Testing a 2-RDM bound against second-order perturbation theory: 6 electrons in 5 orbitals of hydrazoic acid with its N1–H bond stretched to 1.15 Å

Hydrazoic acid (HN₃, SMILES N=[N+]=[N-], with its heavy atoms numbered from the left), with its N1–H bond stretched from 1.00 to 1.15 Å. Bond lengths in Å: N1–N2 1.19; N2–N3 1.12. We keep 6 electrons in 5 localized RHF/cc-pVDZ orbitals, and freeze the other 16. Filled in the mean field: 1 = σ(N1–N2), 2 = π(N2–N3), 3 = π(N1–N2). Empty: 4 = π*(N1–N2–N3), 5 = σ*(N1–N2).

H = Σ h_pq E_pq + ½ Σ (pq|rs)(E_pq E_rs − δ_qr E_ps), where E_pq = a_p†a_q + b_p†b_q, and a and b annihilate up and down electrons. Our bounds are for this finite model, defined by these rounded integrals, with h_pq = h_qp, (pq|rs) = (qp|rs) = (rs|pq) and all others zero. All energies are in millihartree.
h11 = −4118, h22 = −2654, h33 = −2798, h44 = −2431, h55 = −2477, h15 = 79, h23 = −307, h24 = 382, h34 = 40
(11|11) = 890, (11|22) = 422, (11|33) = 585, (11|44) = 532, (11|55) = 802, (22|22) = 582, (22|33) = 332, (22|44) = 514, (22|55) = 398, (33|33) = 565, (33|44) = 441, (33|55) = 599, (44|44) = 535, (44|55) = 524, (55|55) = 808
(12|12) = 17, (13|13) = 64, (14|14) = 29, (15|15) = 178, (23|23) = 30, (24|24) = 138, (25|25) = 11, (34|34) = 113, (35|35) = 35, (45|45) = 35
(11|15) = −33, (11|23) = 76, (11|24) = −141, (11|34) = 7, (22|15) = −84, (22|23) = 3, (22|24) = 28, (22|34) = −111, (33|15) = 64, (33|23) = 29, (33|24) = −79, (33|34) = 92, (44|15) = −56, (44|23) = 25, (44|24) = −36, (44|34) = −50, (55|15) = 24, (55|23) = 59, (55|24) = −132, (55|34) = 51
(12|13) = 24, (12|14) = −19, (12|25) = −13, (12|35) = −7, (12|45) = 20, (13|14) = −16, (13|25) = −17, (13|35) = 19, (13|45) = 41, (14|25) = 15, (14|35) = 21, (14|45) = −18, (15|23) = −29, (15|24) = 37, (15|34) = 102, (23|24) = −60, (23|34) = −12, (24|34) = −9, (25|35) = 6, (25|45) = −17, (35|45) = 6

To see why a bound on the energy E of the lowest singlet is loose, we weaken the correlation. Let F = Σ ε_p n_p, where ε is the diagonal of the Fock matrix, and replace H by F + λ(H − F). Does the bound get the energy right to second order in λ, and which conditions make it do so? The variational 2-RDM (two-electron reduced density matrix) lower bound, or bootstrap, is a semidefinite program. Its unknowns are the one- and two-body moments (expectation values), and it minimizes ⟨H⟩ under conditions that the true state meets. The moments that it finds, the minimizer, need not be those of any state. They can be taken real, and averaged over spin rotations and the changes of orbitals' signs that leave H unchanged. We start with the sum rules ⟨N⟩ = 6, ⟨E_pq N⟩ = 6⟨E_pq⟩ and ⟨S²⟩ = 0, and with ⟨O†O⟩ ≥ 0 for every O that removes two electrons (the P condition), adds two (Q) or moves one (G). At each step we try further conditions, shortlist them by their results, and from that list keep the cheapest that gains at least half as much as the best, as λ → 0 when we aim at weak coupling and otherwise at λ = 1. But if we aim at weak coupling and some get the second order right, we keep the cheapest of those.

For orbital 1, say, n1 = E11, m1 = 2 − n1, S1 is its spin, and z1, s1 and d1 project on zero, single and double occupation. A configuration lists the number of electrons in each orbital. The upper bound comes from a trial state, here the lowest singlet eigenvector, at −12024.987. Its main configurations, with their weights rounded down, are 22200 95.8%, 20220 1.4%, 22020 1.1%, 12111 0.56%, 21120 0.37%, 02202 0.25%. Numbers are computed in floating point unless they are called proved. Proved bounds are rounded outwards. Unproved energies and gains can be off by 1 in their last digit, as we round them so that they add up. Working uses the printed numbers, an expectation value given without working uses the unrounded moments, and a 0 may be a small number rounded.

The ε_p = h_pp + Σ_i [2(pp|ii) − (pi|pi)], summed over filled i, are −1295, −611, −493, 263 and 897. The mean-field determinant has ⟨H⟩ = −11969.
Second-order perturbation theory lowers the energy by λ² times the sum over excitations of a squared matrix element divided by the rise in F. That is 4(21² − 21·102 + 102²)/2948 ≈ 11.81 for 13→45, 138²/1748 ≈ 10.89 for 22→44, 113²/1512 ≈ 8.45 for 33→44, 178²/4384 ≈ 7.23 for 11→55, 4(15² − 15·37 + 37²)/3066 ≈ 1.36 for 12→45, 35²/2780 ≈ 0.44 for 33→55, 29²/3116 ≈ 0.27 for 11→44, 2·9²/1630 ≈ 0.10 for 23→44 and 0.07 for the rest, which add up to 40.62.

At λ = 1, ½ and ¼, the lowest singlet's energy less the determinant's, divided by λ², is −55.987, −46.309 and −43.156. The gaps that P, Q and G leave, divided by λ², are 1.436, 0.856 and 0.727. Their limit as λ → 0 comes from another semidefinite program, for the first- and second-order changes in the moments, and is 0.662. It isn't zero, so P, Q and G get even the second-order energy wrong.

Step 1. We aim at weak coupling, and look at λ = ¼, with the lowest eigenvector there as the trial state. We show a few of the moments, rounded, in units of 10⁻⁶. We mostly pick ones that differ a lot from the trial state's, or that a test below depends on.
moment | meaning | trial state | minimizer
d5 | σ*(N1–N2) doubly occupied | 127 | 151
z1 | σ(N1–N2) empty | 120 | 142
m3n5 | holes in π(N1–N2) times electrons in σ*(N1–N2) | 319 | 455
n4n5 | electrons in π*(N1–N2–N3) times electrons in σ*(N1–N2) | 300 | 458
S1·S3 | spin correlation of σ(N1–N2) and π(N1–N2) | −55 | −26
E41² | a pair from σ(N1–N2) to π*(N1–N2–N3) | −4790 | −8815
E53² | a pair from π(N1–N2) to σ*(N1–N2) | −6803 | −10982
Against the trial state, the minimizer changes the terms of H that move no electrons by +0.045. Among the others, it saves most on moving a pair from π(N1–N2) to σ*(N1–N2) (−0.037), then a pair from σ(N1–N2) to π*(N1–N2–N3) (−0.029), then a pair from π(N2–N3) to π*(N1–N2–N3) (−0.024).

To leading order, a double excitation's probability is the square of its amplitude, the moment that moves two electrons from given filled to given empty spin orbitals. So the sum of those squares, divided by half the number of excited electrons, should be at most 1 to that order. It is 0.997 in the trial state and 1.018 in the minimizer, which gets more amplitude than it pays for in excited electrons.

To find the numbered tests, we scan thousands of simple inequalities at the minimizer, and pick a few that it breaks, favouring short ones with a large estimated gain.

(1) An odd number of electrons in π(N1–N2) leaves a net spin. With Y = m3 − 1 and T = 2 S1 − S3 + 2 S5, Y + 2Tz is odd, so its square is at least 1, and averaging over rotations gives 3Y² + 4T² ≥ 3.
⟨Y²⟩ = ⟨1 − m3 + 2 z3⟩ = 1000000 − 1092 + 2(429) = 999766
⟨T²⟩ = ⟨3 s1 + ¾ s3 + 3 s5 − 4 S1·S3 + 8 S1·S5 − 4 S3·S5⟩ = 3(260) + ¾(233) + 3(269) − 4(−26) + 8(−197) − 4(45) ≈ 110
⟨3Y² + 4T² − 3⟩ = 3(999766) + 4(110) − 3000000 = −262, which is impossible. The trial state gives 778.

Erdahl's T2 condition is ⟨O†O + OO†⟩ ≥ 0 for any sum O of products of a creator followed by two annihilators. The three-body terms cancel. T2′ extends T2 by letting each of its two squares add its own single annihilators, on any of the same orbitals, to O.
(2) This tests the amplitude for moving a pair from σ(N1–N2) to π(N1–N2) with the T2′ operators u = E53a5, v = a1E13 and w = E31a1, writing (u,v) for ⟨u†v + vu†⟩.
(u,u) = ⟨n5 − d5 − 2 S3·S5⟩ = 571 − 151 − 2(45) = 330
(v,v) = ⟨m1 − z1 − 2 S1·S3⟩ = 543 − 142 − 2(−26) = 453
(w,w) = ⟨½ m3 + z1 − ½ m1m3⟩ = ½(1092) + 142 − ½(370) = 503
(u,v) = ⟨−¼ m1n5 + S1·S5⟩ = −¼(811) + (−197) ≈ −400
(u,w) = 0
(v,w) = ⟨½ E31²⟩ = ½(278) = 139
For O = 6u + 5v − w, (O,O) = 36(330) + 25(453) + 503 + 60(−400) − 12(0) − 10(139) = −1682, which is impossible. The trial state gives 1480.

T1 is like T2, but for products of three annihilators. Braces limit O to some orbitals. Three sets in braces give the orbitals for each of O's three factors. Doublet or quartet limits O to that spin.
A condition's cost is its number of Lagrange multipliers: one for an equation or inequality, and r(r + 1)/2 for each spin block with r rows, which makes 1000 for P, Q and G.
Several candidates are chosen in advance, with each factor on all the filled or all the empty orbitals. They include two blocks of T2′ that we already expect, together, to get the second order right. To search for good orbitals for another condition, we estimate the gains of many choices at the λ that we look at, solve with up to three of the most promising, and list the best at that λ. Other candidates may just take the orbitals of a numbered test. In all we solve with 19 conditions, and list 13.
condition | cost | gap/λ² at 1 | at ½ | at ¼ | as λ → 0
(2) with any coefficients | 6 | 1.421 | 0.818 | 0.675 | 0.611
(1) for every choice of orbitals | 30 | 1.436 | 0.849 | 0.716 | 0.654
quartet T1 | 55 | 1.436 | 0.856 | 0.727 | 0.662
T1 on {1,2,3}{4,5}{4,5} | 84 | 1.369 | 0.682 | 0.510 | 0.449
T2 on {4,5}†{1,2,3}{1,2,3} | 192 | 1.436 | 0.856 | 0.727 | 0.662
T2′ on {1,2,3}†{4,5}{4,5} | 259 | 1.341 | 0.579 | 0.397 | 0.312
T2 on {4,5}†{1,2,3}{4,5} | 378 | 1.076 | 0.495 | 0.324 | 0.255
T2 on {1,3,5} | 423 | 1.239 | 0.612 | 0.461 | 0.409
T2′ on {4,5}†{1,2,3}{1,2,3} | 427 | 1.433 | 0.689 | 0.461 | 0.340
T2′ on {1,2,3}†{1,3}{4,5} | 673 | 1.072 | 0.415 | 0.267 | 0.204
T2′ on {1,2,3}†{4,5}{4,5} plus T2′ on {4,5}†{1,2,3}{1,2,3} | 686 | 1.341 | 0.509 | 0.229 | 0.000
T2 on {1,2,3,4,5}†{1,5}{4,5} | 750 | 0.984 | 0.498 | 0.353 | 0.277
doublet T1 | 820 | 0.386 | 0.075 | 0.020 | 0.002
The cheapest that gets the second order right, to these digits, is T2′ on {1,2,3}†{4,5}{4,5} plus T2′ on {4,5}†{1,2,3}{1,2,3}. We keep T2′ on {1,2,3}†{4,5}{4,5} plus T2′ on {4,5}†{1,2,3}{1,2,3}.

Step 2. We aim at full strength, and look at λ = 1. The unit is now 10⁻⁴.
moment | meaning | trial state | minimizer
d5 | σ*(N1–N2) doubly occupied | 30 | 36
m3n5 | holes in π(N1–N2) times electrons in σ*(N1–N2) | 77 | 114
n4n5 | electrons in π*(N1–N2–N3) times electrons in σ*(N1–N2) | 73 | 117
S3·S5 | spin correlation of π(N1–N2) and σ*(N1–N2) | 12 | 18
E51² | a pair from σ(N1–N2) to σ*(N1–N2) | −1022 | −1071
Against the trial state, the minimizer changes the terms of H that move no electrons by +2.33. Among the others, it saves most on moving a pair from σ(N1–N2) to σ*(N1–N2) (−0.88), then a pair from π(N1–N2) to π*(N1–N2–N3) (−0.70), then an electron from π(N1–N2) to π*(N1–N2–N3) (−0.49).

(3) This tests the spins and occupations of σ(N1–N2), π(N1–N2) and σ*(N1–N2) with the T2′ operators u = E53a5, v = a1E13 and w = n5a3.
(u,u) = ⟨n5 − d5 − 2 S3·S5⟩ = 135 − 36 − 2(18) = 63
(v,v) = ⟨m1 − z1 − 2 S1·S3⟩ = 125 − 32 − 2(−15) = 123
(w,w) = ⟨n5 + 2 d5⟩ = 135 + 2(36) = 207
(u,v) = ⟨−¼ m1n5 + S1·S5⟩ = −¼(192) + (−43) = −91
(u,w) = ⟨−½ n5 − d5⟩ = −½(135) − 36 = −103.5
(v,w) = ⟨½ m1n5⟩ = ½(192) = 96
For O = 4u + 2v + w, (O,O) = 16(63) + 4(123) + 207 + 16(−91) + 8(−103.5) + 4(96) = −193, which is impossible. The trial state gives 85.

(4) The spin of σ*(N1–N2) can't pair fully with σ(N1–N2) and π*(N1–N2–N3) at once. They have spin j ≤ 1, and its product with a spin ½ is at least −(j + 1)/2. So S5·(S1 + S4) ≥ −s5.
⟨s5 + S1·S5 + S4·S5⟩ = 63 + (−43) + (−25) = −5, which is impossible. The trial state gives 3.4.

We can ask that a few orbitals have a positive reduced density matrix, with only the electron numbers and spins that the other orbitals can complete. Its higher moments are new unknowns, shared with any other condition on those orbitals.
We solve with 8 conditions, and list 7.
condition | cost | gap/λ² at 1 | at ½ | at ¼ | as λ → 0
(3) with any coefficients | 6 | 1.270 | 0.506 | 0.229 | 0.000
quartet T1 | 55 | 1.341 | 0.509 | 0.229 | 0.000
T1 on {1,2,3}{4,5}{4,5} | 84 | 1.264 | 0.440 | 0.194 | 0.000
density matrix of {1,4,5} | 91 | 0.930 | 0.333 | 0.151 | 0.000
T1 on {1,2,3}{1,2,3}{4,5} | 192 | 1.151 | 0.440 | 0.200 | 0.000
all of T1 | 875 | 0.386 | 0.075 | 0.020 | 0.000
T2 on {2,3,4,5}†{1,5}{3,4,5} | 1200 | 0.587 | 0.148 | 0.063 | 0.000
We keep all of T1.

Step 3. We aim at full strength, and look at λ = 1.
moment | meaning | trial state | minimizer
n4 | electrons in π*(N1–N2–N3) | 685 | 695
m2n5 | holes in π(N2–N3) times electrons in σ*(N1–N2) | 10 | 15
n4n5 | electrons in π*(N1–N2–N3) times electrons in σ*(N1–N2) | 73 | 82
E43² | a pair from π(N1–N2) to π*(N1–N2–N3) | −2074 | −2102
E51E43 | electrons from σ(N1–N2) to σ*(N1–N2) and from π(N1–N2) to π*(N1–N2–N3) | −1403 | −1417
Against the trial state, the minimizer changes the terms of H that move no electrons by +1.02. Among the others, it saves most on moving two electrons from σ(N1–N2) and π(N1–N2) to π*(N1–N2–N3) and σ*(N1–N2) (−0.34), then a pair from π(N1–N2) to π*(N1–N2–N3) (−0.32), then a pair from σ(N1–N2) to σ*(N1–N2) (−0.30).

We solve with 5 conditions, and list 4.
condition | cost | gap/λ² at 1 | at ½ | at ¼ | as λ → 0
T2 on {4,5}†{1,2,3}{4,5} | 378 | 0.376 | 0.075 | 0.019 | 0.000
T2 on {1,2,3}†{1,2,3}{4,5} | 837 | 0.330 | 0.068 | 0.015 | 0.000
quartet T2 | 1275 | 0.200 | 0.040 | 0.009 | 0.000
T2 on {2,3,4}†{1,2,5}{2,3,4} | 1626 | 0.226 | 0.048 | 0.011 | 0.000
We keep quartet T2.

In one more step we find no promising test that differs much from the earlier ones. We solve with 9 conditions, but the one that we would keep narrows the gap at λ = 1 by only 9%. We stop without it.

At λ = 1 the gap is now 0.200, and the error in the second-order energy has gone from 0.662 to 0.000. Leaving out each addition in turn would lose 0.000, 0.012 and 0.186 at λ = 1. For comparison, P, Q and G would leave 0.386 with all of T1 at a cost of 875, or 0.030 with all of T2′ at a cost of 10455.

For the conditions that we kept, the Lagrange multipliers write H as a constant plus terms with nonnegative expectation values (a sum-of-squares certificate, too long to print). Rounding them and the trial state, checking in exact arithmetic and rounding the result outwards proves −12025.188 ≤ E ≤ −12024.987.
Evaluating the certificate in the trial state shows where the remaining gap is, rounded so as to add up: 0.002 in P, 0.019 in Q, 0.148 in G, 0.013 in all of T1 and 0.018 in quartet T2. The other condition has under 0.001.